A two-dimensional donor with Rashba coupling, in a Zeeman field

In effective atomic units, H = ½p² + 3(σ_xp_y − σ_yp_x) − σ_z − 1/r, with Pauli matrices σ. Enclose E, the second level with J_z = L_z + σ_z/2 = 1/2, in the 2D continuum.

Bounds, including intermediate ones, are rounded outwards (lower ones down, upper ones up), and each ε up to which W ≥ 0 is proved is rounded down. Gaps and percentages come from the printed numbers.

Without the attraction, H₀ has the lowest band ½p² − √((3p_y)² + (3p_x)² + 1²). At its minimum the spin makes an angle with the field whose cosine is 1/9, and the energy is E₀ = −3²/2 − 1²/18 = −41/9.

Giving 0.09p² to the attraction puts its second level in this sector, n = 3/2, at −(2/9)/0.18. Then the band of H₀ − 0.09p² starts at −3²/1.64 − 0.82·1²/18 ≥ −5.5334. Together, E ≥ −6.7680.

To prove E ≥ ε, show that H − ε has at most one negative eigenvalue. For a share t of the kinetic energy, write H − ε = [t(p² + λ²)/2 − 1/r] + W. The bracket is diagonal in the Sturmians, which are Coulomb functions with the common exponent λ and ⟨1/r⟩ = 1. Its entries are tλn − 1, with n = radial nodes + |m| + ½, so only the first few are negative. If W ≥ 0, then W ≥ WP(PWP)⁻¹PW for any projector P (Aronszajn), and with P on a few Sturmians that leaves a finite matrix.

Now P takes all Sturmians with n ≤ N. The upper bound is Rayleigh–Ritz's in the same shells, with its own λ, and both are checked in interval arithmetic.
N | functions | λ | t | lower | upper | gap/binding | seconds, given λ
3/2 | 3 | 3 | 0.17 | −6.3 | −1.2 | 11 | 0.009
5/2 | 5 | 3.5 | 0.11 | −5.78 | −3.2 | 5.7 | 0.009
9/2 | 9 | 3.5 | 0.074 | −5.40 | −4.44 | 2.1 | 0.009
13/2 | 13 | 3 | 0.069 | −5.21 | −4.80 | 0.90 | 0.009
19/2 | 19 | 3 | 0.056 | −5.078 | −4.962 | 0.25 | 0.009
27/2 | 27 | 3 | 0.05 | −5.023 | −5.0043 | 0.041 | 0.009
39/2 | 39 | 3 | 0.049 | −5.01214 | −5.01130 | 0.0018 | 0.01
55/2 | 55 | 3 | 0.049 | −5.0116756 | −5.0116652 | 2.3e-5 | 0.01
79/2 | 79 | 3 | 0.049 | −5.011670201 | −5.011670189 | 2.6e-8 | 0.01
The binding energy obeys 0.456114633 ≤ E₀ − E ≤ 0.456114646, and relative gaps use its lower end. The earlier lower bound falls short of the best upper one by 385% (shared kinetic energy).

At N = 55/2 and λ = 3, a small t leaves more Sturmians with tλn < 1, and a large t makes W ≥ 0 fail sooner:
t | 1/(tλ) | W ≥ 0 is proved up to ε = | lower
0.005 | 66.7 | −4.6004 | none found
0.01 | 33.3 | −4.6455 | none found
0.03 | 11.1 | −4.8281 | −5.011695
0.049 | 6.80 | −5.0052 | −5.0116756
0.098 | 3.40 | −5.4801 | −5.481

The best Ritz function's moments (uncertified) are ⟨1/r⟩ ≈ 0.851, ⟨r⟩ ≈ 1.65, ⟨σ_xp_y − σ_yp_x⟩ ≈ −2.97 and ⟨σ_z⟩ ≈ 0.129. The weights of abs(m) = 0 and 1 are 0.5645 and 0.4355.

Other levels, bounded the same way:
sector | level | lower | upper | level − E ≥ | ≤
J_z = −1/2 | 1 | −8.02844 | −8.02843 | −3.01677 | −3.01675
J_z = 3/2 | 1 | −5.84933 | −5.84932 | −0.83766 | −0.83764
J_z = −3/2 | 1 | −5.78128 | −5.78127 | −0.76961 | −0.76959
J_z = 1/2 | 1 | −8.44474 | −8.44472 | −3.43307 | −3.43304

Varying a factor on the coupling:
factor | E₀ | binding at least | at most
0.3 | −1 | 0.37220 | 0.37221
0.7 | −2.318 | 0.45490 | 0.45492
1 | −41/9 | 0.45611 | 0.45612
1.4 | −8.848 | 0.46693 | 0.46695